CH₃ torsion in 5-methylthiophene-2-carbaldehyde: the A–E splitting

The CH₃ group of 5-methylthiophene-2-carbaldehyde (SMILES Cc1ccc(C=O)s1), with the dihedral S–C–C–O near 180°, turns about its C–C bond. In cm⁻¹, on 2π-periodic functions,

H = −5.45 d²/dφ² + V, V = 89(1 − cos 3φ)/2 − 14(1 − cos 6φ)/2.

V was fitted to MP2/def2-TZVP energies along a relaxed scan, and F = 5.45 comes from the reduced moment of inertia; the rounded numbers define H.

H mixes the waves exp(imφ) only within a class of m modulo 3. Let E_A and E_E be the lowest levels for m ≡ 0 and m ≡ 1, and bound δ = E_E − E_A. All claims are about this model, not about experiment.

Bounds, including derived ones, are rounded outwards (lower ones down, upper ones up). Widths, ratios and the difference of two Ritz values come from the printed numbers.

With c = cos 3φ, V = 30.5 − 44.5c + 14c² ≥ 0. The positive function exp(bc) has local energy Hψ/ψ = V + 49.05(bc − b²(1 − c²)). At b = 0.4 that is 22.652 − 24.88c + 21.848c², least at c = 0.569, so by Barta's inequality both levels are at least 15.56.

In plane waves the diagonal is 5.45m² + 37.5, and m is coupled to m ± 3 by −22.25 and to m ± 6 by 3.5. For E_E keep the 3 waves m = −2, 1, 4, whose diagonal entries are 59.3, 42.95, 124.7. The lowest eigenvector of this block is about (0.521, 0.837, 0.168), and gives E_E ≤ 24.650.

Since V ≥ 0 and E_E ≤ 24.7, on the omitted waves H − E_E is at least the diagonal matrix 5.45m² − 24.7, which is 111.55 at m = −5, 242.35 at m = 7, 324.1 at m = −8 and 520.3 at m = 10, and larger beyond. Eliminating them (a Schur complement) therefore takes at most Σₘ H_am H_mb/(5.45m² − 24.7) from the block, as a matrix in a and b. The corners lose 22.25²/111.55 + 3.5²/324.1 = 4.4758 at m = −2 and 22.25²/242.35 + 3.5²/520.3 = 2.0663 at m = 4; the off-diagonal entries beside them lose −0.698 and −0.321, and the diagonal loses 0.160 at m = 1. With 23.904 subtracted from its diagonal, the lowered block has the positive pivots 30.92, 3.864, 0.025. So E_E ≥ 23.904.

Keeping more waves of least |m| in each class gives:

waves | E_A | E_E | δ | width/final δ | time
1 | [−49, 38] | ≤ 43.0 | no bound | – | 2 ms
3 | [22.629, 22.782] | [23.904, 24.650] | [1.12, 2.03] | 0.63 | 8 ms
5 | [22.6596, 22.6619] | [24.1132, 24.1148] | [1.4513, 1.4552] | 0.0027 | 20 ms
7 | [22.659781, 22.659804] | [24.113374, 24.113472] | [1.45357, 1.45370] | 8.9×10⁻⁵ | 30 ms

With 1 wave the omitted floor, 21.8 at |m| = 2, is not above the rounded upper bound 43, so E_E has no Schur bound. Barta's bound misses E_A by 7.1, or 4.9 times δ, and the Schur bound overtakes it with 3 waves. The two levels' brackets separate with 3 waves. The difference of two Ritz values is no bound: with 1 wave it is 5.0. For 5-methylthiophene-2-carbaldehyde the splitting is 43.576 to 43.581 GHz, 0.267 of the free rotor's value 5.45 cm⁻¹.

Changing one thing at a time:

change | waves | E_A | δ | lower end/1.45357
CD₃ (F = 2.81) | 9 | [16.756, 16.757] | [0.1879, 0.1880] | 0.129
CT₃ (F = 1.93) | 11 | [13.845, 13.846] | [0.04241, 0.04242] | 0.0292
cos 6φ term dropped | 7 | [28.667, 28.668] | [1.32490, 1.32494] | 0.911
coefficient 89 lowered to 76 | 7 | [19.651, 19.652] | [1.860, 1.861] | 1.28
coefficient 89 raised to 100 | 9 | [25.000, 25.001] | [1.181, 1.182] | 0.812

Without the term in cos 6φ H is Mathieu's operator with q = 89/49.05 ≈ 1.81448. The deep-well formula 294.3·√(2/π)·q^(3/4)·exp(−4√q) gives 1.678, which is 1.27 times the certified 1.32490.

Gaps and ratios use the printed bounds unless stated. Intermediate decimals and uncertified values are each rounded from full precision. The final splitting is the row with 7 waves.